Weighted cluster bounds for the Hubbard model with exchange on the chain at n = 3/4

Spin-½ electrons move on an infinite one-dimensional lattice. The bonds are j–(j+1). Each site has two bonds.

  H = Σ_bonds [−t T_ij + J S_i·S_j] + Σ_sites U d_i,

with T_ij = Σ_σ (c†_iσ c_jσ + h.c.), n_i = n_i↑ + n_i↓, d_i = n_i↑ n_i↓ and S_i the spin at i. Here t = 1, J = 0.5 and U = 3. There are n = 3/4 electrons per site, and e is the ground-state energy per site. How well do clusters of 2 to 8 sites bound e from below?

Bounds are rounded outwards (lower ones down, upper ones up), and levels are rounded down unless marked “about”. Unless stated otherwise, gaps and percentages come from the printed numbers.

Single bonds. Sharing each site's terms equally among its bonds writes H as a sum of two-site operators h.
  1 per cell: h = −T_12 + 0.5 S_1·S_2 + 1.5(d_1 + d_2). Its covalent and even ionic singlets form [[−0.375, −2], [−2, 1.5]]. With N = 0 to 4 electrons the lowest levels are 0, −1, 0.5625 − 0.0625√1249 ≥ −1.6464, 0.5 and 3.
A bond holds N = 3/2 on average, and the cheapest mixture has N = 1 and 2, with weights 1/2 and 1/2, so e ≥ 1/2 × (−1) + 1/2 × (−1.6464) = −1.3232.

Upper bounds come from trial states. Uncorrelated sites, filled at random so as to minimize just the on-site terms, have energy 0. A Hartree–Fock state with no appreciable local spins and about equal densities on all sites gives e ≤ −0.8193. Matrix-product states of bond dimension 16, 40 and 100 give e ≤ −0.9565, −0.9619 and −0.9628. A gap is the distance from a lower bound to −0.9628, relative to the energy 0.9628 gained over the uncorrelated sites.

Anderson's clusters. Averaging a ground state over the lattice's symmetries keeps its energy and gives equivalent terms equal means. So if a cluster operator h has the same total coefficient, for each type of term, as one cell of H − μ Σ n_i, then e − 0.75μ = ⟨h⟩, which is at least the lowest level λ of h over all sectors of particle number and Sᶻ. Each bound has its own best μ, and a cluster's means refer to a mixture of the lowest states of h with the right density. The table gives the lower bound on e when each total is shared equally, and when the shares are optimized.
row | sites | bonds | largest sector | equal weights | optimized | gap | seconds
(a) | 0 1 2 | 2 | 9 | −1.2070 | −1.1727 | 22% | <0.1
(b) | 0 1 2 3 | 3 | 36 | −1.0990 | −1.0574 | 9.8% | <0.1
(c) | 0 1 2 3 4 | 4 | 100 | −1.0912 | −1.0388 | 7.9% | 0.2
(d) | 0 1 2 3 4 5 | 5 | 400 | −1.0530 | −1.0124 | 5.2% | 0.4
(e) | 0 1 2 3 4 5 6 | 6 | 1225 | −1.0376 | −0.9981 | 3.7% | 1
(f) | 0 1 2 3 4 5 6 7 | 7 | 4900 | −1.0474 | −0.9969 | 3.5% | 9
With equal weights (f) loses to some smaller cluster. Optimized, (d) with 6 sites beats every equal-weight row.

Number the sites as listed, from 1. Row (a) has bonds 12 23. Its optimized weights, at μ = 0.34, round to
  h = −(T_12 + T_23)/2 + 0.5(S_1·S_2 + S_2·S_3)/2 + 1.47(d_1 + d_3)/2 + 1.53 d_2 − 0.35(n_1 + n_3)/2 + 0.01 n_2.
With 0, 1, 2, … electrons the lowest levels are about 0.00, −0.80, −1.428, −1.427, −0.95, 0.41, 2.32. The proved minimum gives e ≥ −1.4280 + 0.34 × 0.75 = −1.1730. A separate certificate, not shown, has less rounded coefficients, and its own minimum over all particle numbers gives −1.1727.

Row (c) has bonds 12 23 34 45. Its optimized weights, at μ = −0.33, round to
  h = −0.3(T_12 + T_45)/2 − 0.7(T_23 + T_34)/2 + 0.15(S_1·S_2 + S_4·S_5)/2 + 0.35(S_2·S_3 + S_3·S_4)/2 + 0.37(d_1 + d_5)/2 + 1.53(d_2 + d_4)/2 + 1.1 d_3 + 0.11(n_1 + n_5)/2 + 0.14(n_2 + n_4)/2 + 0.08 n_3.
The levels are about 0.00, −0.44, −0.759, −0.793, −0.791, −0.64, −0.39, 0.06, 0.83, 2.12, 3.66. The proved minimum gives e ≥ −0.7933 − 0.33 × 0.75 = −1.0408. A separate certificate with less rounded coefficients gives −1.0388.

Row (d) has bonds 12 23 34 45 56. Its optimized weights, at μ = −0.02, round to
  h = −0.21(T_12 + T_56)/2 − 0.48(T_23 + T_45)/2 − 0.31 T_34 + 0.1(S_1·S_2 + S_5·S_6)/2 + 0.24(S_2·S_3 + S_4·S_5)/2 + 0.16 S_3·S_4 + 0.25(d_1 + d_6)/2 + 1.04(d_2 + d_5)/2 + 1.71(d_3 + d_4)/2 − 0.01(n_1 + n_6)/2 + 0.01(n_2 + n_5)/2 + 0.02(n_3 + n_4)/2.
The levels are about 0.00, −0.44, −0.78, −0.91, −0.998, −0.997, −0.95, −0.75, −0.56, 0.04, 0.68, 1.79, 3.04. The proved minimum gives e ≥ −0.9983 − 0.02 × 0.75 = −1.0133. A separate certificate with less rounded coefficients gives −1.0124.

Row (e) has bonds 12 23 34 45 56 67. In its certificate, at μ = −0.09, h is the sum over rows of the coefficient times the average of the operators.
operators | equal share | mean at equal shares (uncertified) | optimized coefficient, rounded
T_ij, total −1:
  T_12, T_67 | 1/3 | 1.27 | −0.13
  T_23, T_56 | 1/3 | 1.07 | −0.36
  T_34, T_45 | 1/3 | 1.06 | −0.51
d_i, total 3:
  d_1, d_7 | 2/7 | 0.04 | 0.12
  d_2, d_6 | 2/7 | 0.09 | 0.7
  d_3, d_5 | 2/7 | 0.06 | 1.37
  d_4 | 1/7 | 0.07 | 0.81
S_i·S_j, total 0.5:
  S_1·S_2, S_6·S_7 | 1/3 | −0.27 | 0.11
  S_2·S_3, S_5·S_6 | 1/3 | −0.17 | 0.17
  S_3·S_4, S_4·S_5 | 1/3 | −0.18 | 0.22
n_i, total 0.09:
  n_1, n_7 | 2/7 | 0.70 | 0.03
  n_2, n_6 | 2/7 | 0.82 | 0.04
  n_3, n_5 | 2/7 | 0.72 | 0.01
  n_4 | 1/7 | 0.78 | 0.01
The levels are about 0.00, −0.40, −0.70, −0.83, −0.922, −0.931, −0.930, −0.85, −0.75, −0.56, −0.19, 0.36, 1.04, 2.04, 3.18. The proved minimum gives e ≥ −0.9310 − 0.09 × 0.75 = −0.9985. A separate certificate with less rounded coefficients gives −0.9981. Equal weights let ⟨T_12⟩ exceed ⟨T_34⟩ by 0.21, and the optimum brings both to about 1.09.

Reweighting (e) gains 0.0395, or 53% of its gap at equal weights. By the unrounded bounds of separate runs, reweighting only T_ij gives 23% of that gain, only d_i gives 22%, only S_i·S_j gives 15% and only n_i gives 12%. Reweighting all but T_ij gives 55%, all but d_i gives 54%, all but S_i·S_j gives 99% and all but n_i gives over 99%.

The gap 0.0353 of (e) splits among the terms of H by the difference of their uncertified means:
term | coefficient per site | mean in the bound | in the best trial state | part of the gap
T_ij | −1 | 1.0881 | 1.0556 | 0.0325
d_i | 3 | 0.0637 | 0.0634 | −0.0009
S_i·S_j | 0.5 | −0.2024 | −0.1951 | 0.0037

Result: −0.9969 ≤ e ≤ −0.9628, a gap of 3.5%. The lower bound comes from row (f), by a separate certificate that is not shown. The best mean-field energy found, −0.8193, is too high by 0.1435 to 0.1776.